Quantum bond vibrations in a C₁₅H₁₃⁻ skeleton with one five-membered ring and one six-membered ring

In a Su–Schrieffer–Heeger model without Coulomb terms, 16 π electrons in all, each of spin ½, move on 15 carbon atoms, bonded along 1–2–3–4–5–6–7–8–9–10–5, 7–13–12–11–8, 11–14–15. The one-electron matrix h has −t on each of the 16 bonds, and each t is the coordinate of its own untruncated oscillator, with the potential (t − 1)²/κ and the quantum ω. In units of an unstrained bond's hopping, κ = 0.6 and ω = 0.1. Enclose the ground energy E, counted from the free oscillators' zero-point energy.

Bounds are rounded outwards (lower ones down, upper ones up), and both terms of a bond's energy are rounded so as to lower it. The tables' gaps come from the printed numbers.

At t = 1, det(x + h) = x¹⁵ − 16x¹³ + 99x¹¹ − 2x¹⁰ − 304x⁹ + 16x⁸ + 493x⁷ − 44x⁶ − 413x⁵ + 52x⁴ + 160x³ − 26x² − 21x + 4. The occupied Hückel levels are −2.417, −1.938, −1.543, −1.335, −1.114, −0.753, −0.497, −0.200, which before rounding give −19.595. A Lewis structure that doubles 2–3, 4–5, 6–7, 8–11, 9–10, 12–13, 14–15, at t = 1.6, gives E ≤ −7·2.6 = −18.2.

At any geometry the electrons' energy is at least −tr|X| + μ, with X = h − μ, and tr|X| ≤ tr(A + XA⁻¹X)/2 for every matrix A > 0. That is quadratic in the t's, so H lies above a set of softened harmonic oscillators. For μ = 0 and a diagonal A, each atom adds −A/2. A bond gains −ct², with c the mean of 1/A on its two atoms, and its ground energy is −c/(1 − κc) + (ω/2)(√(1 − κc) − 1).
A = 2.1, as in McClelland's bound, gives E ≥ −15·1.05 − 16(0.6667 + 0.0078) = −26.542. Better, take A = 1.5 on the two atoms with one bond, 2 on the nine atoms with two bonds and 2.4 on the four atoms with three bonds:
two bonds of type 1–2: c = 7/12, 1 − κc = 13/20, energy −0.8975 − 0.0097
four bonds of type 2–2: c = 1/2, 1 − κc = 7/10, energy −0.7143 − 0.0082
eight bonds of type 2–3: c = 11/24, 1 − κc = 29/40, energy −0.6322 − 0.0075
two bonds of type 3–3: c = 5/12, 1 − κc = 3/4, energy −0.5556 − 0.0067
So E ≥ −(2·1.5 + 9·2 + 4·2.4)/2 − 2·0.9072 − 4·0.7225 − 8·0.6397 − 2·0.5623 = −26.2466.

From above, relaxing the bonds to t = 1 + κp, with p the bond order, moves the levels to −3.23, −2.62, −2.15, −1.85, −1.57, −1.10, −0.78, −0.32, at an elastic cost of 3.856. From the unrounded levels, that determinant gives E ≤ −23.414, and mixing in states with one phonon and one electron–hole pair gives E ≤ −23.458 (20 ms). The unrounded levels' HOMO–LUMO gap goes from 0.710 to 1.174. The tables give upper minus lower bound relative to the upper bound's gain over Hückel, here 3.863. The choice A = |X|, with μ at the Fermi level, makes the inequality exact at one geometry. At the relaxed one its diagonal is 1.42, 1.91, 1.78, 1.76, 2.14, 1.72, 2.14, 2.09, 1.82, 1.80, 2.04, 1.82, 1.76, 1.89, 1.43. The first two rows are worked above, and each later bound is a separate certificate with a full matrix A.
A | E ≥ | gap
a number | −26.542 | 80%
by number of bonds | −26.2466 | 72%
|X| with every t ≈ 1.37 | −23.881 | 11%
|X| at the relaxed geometry | −23.609 | 3.9%
optimized (40 ms) | −23.606 | 3.8%

At the relaxed geometry the comparison potential touches the true one and is convex, so for classical nuclei that geometry is the global minimum (to 10⁻⁶ in energy). The optimized A leaves frequencies of 0.65, 0.68, 0.69, 0.70, 0.71, 0.73, 0.74, 0.75, 0.77, 0.79, 0.81, 0.83, 0.83, 0.84, 0.85, 0.86 times ω. Against the determinant it loses 0.192, 1.2% of that in the potential's minimum and 98.8% in zero-point energy, while the phonon admixture gains 0.044. Uncertified:
bonds | Hückel p | relaxed t | mean t in the lower bound
1–2 | 0.87 | 1.55 | 1.54
2–3 | 0.48 | 1.24 | 1.24
3–4 | 0.79 | 1.51 | 1.50
4–5 | 0.45 | 1.23 | 1.24
5–6 | 0.64 | 1.41 | 1.40
5–10 | 0.54 | 1.31 | 1.31
6–7 | 0.58 | 1.34 | 1.34
7–8 | 0.49 | 1.30 | 1.30
7–13 | 0.53 | 1.32 | 1.32
8–9 | 0.56 | 1.32 | 1.32
8–11 | 0.51 | 1.32 | 1.31
9–10 | 0.73 | 1.45 | 1.45
11–12 | 0.58 | 1.35 | 1.35
11–14 | 0.45 | 1.24 | 1.24
12–13 | 0.70 | 1.42 | 1.42
14–15 | 0.88 | 1.55 | 1.54

one change | range of relaxed t | E ≥, relaxed A | E ≥, optimized A | E ≤ | gap
ω = 0.03 | as above | −23.473 | −23.473 | −23.428 | 1.2%
ω = 0.3 | as above | −23.995 | −23.975 | −23.534 | 11%
ω = 0.5 | as above | −24.381 | −24.329 | −23.598 | 18%
ω = 1 | as above | −25.347 | −25.167 | −23.728 | 35%
κ = 0.1 | 1.04 to 1.09 | −20.266 | −20.266 | −20.235 | 4.8%
κ = 0.2 | 1.09 to 1.18 | −20.935 | −20.935 | −20.877 | 4.5%
κ = 0.3 | 1.13 to 1.27 | −21.604 | −21.603 | −21.521 | 4.3%
κ = 1.2 | 1.40 to 2.13 | −27.625 | −27.620 | −27.369 | 3.2%
κ = 1.5 | 1.46 to 2.43 | −29.642 | −29.635 | −29.343 | 3.0%